Two-sided Dirac bounds for a quark with scalar confinement

In the continuum in two dimensions (ħ = c = 1, unit mass), the radial Dirac equations are G′ + κG/r = (1 + S + E − V)F and F′ − κF/r = (1 + S − E + V)G, with V = −0.3/r and S = 0.4r. The less singular solution is taken at r = 0. Bound the lowest level above −1 for κ = −1/2, κ = −3/2 and κ = 1/2. Errors are relative to E.

Bounds are rounded outwards (lower ones down, upper ones up). Errors come from the printed numbers.

Eliminating F shows that Q = ∫[(G′ + κG/r)²/(1 + S + E − V) + (1 + S − E + V)G²] dr vanishes on an eigenfunction. Its denominator is positive for E > −1, as V ≤ S. Completing the square with any guess y(r) for −F/G gives Q ≥ ∫(1 + y²)(L − E)G² dr, where L = V + ((1 + S)(1 − y²) + y′ − 2κy/r)/(1 + y²). So E ≥ inf L. Since Q falls as E rises, any G with Q < 0 at a trial energy puts a level below it (Talman's minimax). Averages are taken in G². From a simple start, and with coefficients from convex optimization, each step adds the term that does best and can be rounded and proved in interval arithmetic, with near ties going to the shorter formula. A few of the others, picked by rank, are compared with it, using unrounded and uncertified optima. The tables give L at a few radii, the lower bound's error, and the time to round and prove it. Errors are measured from the middle of a validated node count's interval.

Take κ = −1/2.
1. With y = 0.4, L = V + (0.84(1 + S) + 0.4/r)/1.16 ≥ 0.95, tightest at r ≈ 0.39.
2. Adding e^(−0.5r) removes 98% of the error. That gain would be 98% as large with r/√(4 + r²) and 35% with 1/(0.2 + r). With y = 0.666 − 0.3326e^(−0.5r), y′ + y/r = 0.666/r + 0.1663(r − 2)e^(−0.5r)/r and L ≥ 1.0679, tightest at r ≈ 0.77.
3. Adding r/√(1 + r²) removes 73% of the error. That gain would be 89% as large with r e^(−0.5r) and 29% with e^(−5r). With y = 0.697 − 0.36366e^(−0.5r) − 0.0147r/√(1 + r²), y′ + y/r = 0.697/r + 0.18183(r − 2)e^(−0.5r)/r − 0.0147(2 + r²)/(1 + r²)^(3/2) and L ≥ 1.06947, tightest at r ≈ 0.30 and 1.2.
A node count gives 1.070064 < E < 1.070065.
step | L(0.05) | L(0.28) | L(0.67) | L(1.3) | L(2) | error | time
1 | 1.64 | 0.97 | 0.99 | 1.14 | 1.33 | 11% | 10 ms
2 | 1.0703 | 1.0691 | 1.0680 | 1.0708 | 1.0858 | 0.20% | 0.1 s
3 | 1.07040 | 1.06949 | 1.06981 | 1.06953 | 1.07525 | 0.056% | 0.2 s
G = √r e^(−1.3r) has ⟨V + S⟩ = −307/650 ≈ −0.47231 and ⟨1.3²/(2.086 + S − V)⟩ ≈ 0.55721, whose sum is below 0.086, so E ≤ 1.086 (1.5%). G = r^0.45 e^(−1.24r) has ⟨V + S⟩ ≈ −0.52022 and ⟨(0.05/r + 1.24)²/(2.082 + S − V)⟩ ≈ 0.60192, whose sum is below 0.082, so E ≤ 1.082 (1.1%). The Schrödinger equation gives about 1.275, rest mass included, which these bounds exclude even without the node count.

Take κ = −3/2.
1. With y = 0.3, L = V + (0.91(1 + S) + 0.9/r)/1.09 ≥ 1.67, tightest at r ≈ 1.3.
2. Adding r/(25 + r²) removes 96% of the error. That gain would be 99% as large with r e^(−0.2r). With y = 0.13 + 3.54r/(25 + r²), y′ + 3y/r = 0.39/r + 7.08(50 + r²)/(25 + r²)² and L ≥ 1.7769, tightest at r ≈ 0.85 and 2.2.
3. Adding 1/(5 + r) removes 51% of the error. That gain would be 99% as large with r/(1 + r²). With y = 0.85 + 0.7r/(25 + r²) − 3.661/(5 + r), y′ + 3y/r = 2.55/r + 1.4(50 + r²)/(25 + r²)² − 3.661(15 + 2r)/(r(5 + r)²) and L ≥ 1.779, tightest at r ≈ 1.1 and 2.6.
A node count gives 1.78098 < E < 1.78099.
step | L(0.4) | L(0.93) | L(1.5) | L(2.2) | L(3) | error | time
1 | 2.28 | 1.71 | 1.69 | 1.81 | 2.01 | 6.2% | 10 ms
2 | 1.8167 | 1.7773 | 1.7803 | 1.7770 | 1.7909 | 0.23% | 70 ms
3 | 1.8119 | 1.7795 | 1.7799 | 1.7795 | 1.7796 | 0.11% | 0.1 s
G = r^(3/2) e^(−1.3r) has ⟨V + S⟩ = 231/650 ≈ 0.35538 and ⟨1.3²/(2.815 + S − V)⟩ ≈ 0.45939, whose sum is below 0.815, so E ≤ 1.815 (1.9%). G = r^(3/2) e^(−2.31√(r² + 6.25)) has ⟨V + S⟩ ≈ 0.386763 and ⟨(2.31r/√(6.25 + r²))²/(2.7825 + S − V)⟩ ≈ 0.395712, whose sum is below 0.7825, so E ≤ 1.7825 (0.085%).

Take κ = 1/2.
1. With y = −0.4, L = V + (0.84(1 + S) + 0.4/r)/1.16 ≥ 0.95, tightest at r ≈ 0.39.
2. Adding 1/(0.5 + r) removes 96% of the error. That gain would be 91% as large with r/√(1 + r²). With y = 0.65 − 1.294/(0.5 + r), y′ − y/r = −0.65/r + 2.588(1 + 4r)/(r(1 + 2r)²) and L ≥ 1.72, tightest at r ≈ 0.45 and 1.6.
3. Adding r/√(0.04 + r²) removes 61% of the error. That gain would be 61% as large with e^(−5r). With y = −0.2 − 31/(24(0.5 + r)) + 0.841r/√(0.04 + r²), y′ − y/r = 0.2/r + 31(1 + 4r)/(12r(1 + 2r)²) − 0.841r²/(0.04 + r²)^(3/2) and L ≥ 1.739, tightest at r ≈ 0.069, 0.46 and 1.6.
A node count gives 1.7509 < E < 1.7510.
step | L(0.1) | L(0.63) | L(1.3) | L(2) | L(3) | error | time
1 | 1.20 | 0.98 | 1.14 | 1.33 | 1.61 | 46% | 9 ms
2 | 2.303 | 1.728 | 1.725 | 1.726 | 1.791 | 1.8% | 70 ms
3 | 1.756 | 1.745 | 1.743 | 1.747 | 1.816 | 0.68% | 0.2 s
G = r^(3/2) e^(−1.4r) has ⟨V + S⟩ = 51/175 ≈ 0.29143 and ⟨(2/r − 1.4)²/(2.776 + S − V)⟩ ≈ 0.48420, whose sum is below 0.776, so E ≤ 1.776 (1.4%).

Without the node counts, the best bounds above put E(−3/2) − E(−1/2) between 0.697 and 0.714, and E(1/2) − E(−3/2) between −0.044 and −0.003, which fixes the sign of this spin–orbit splitting.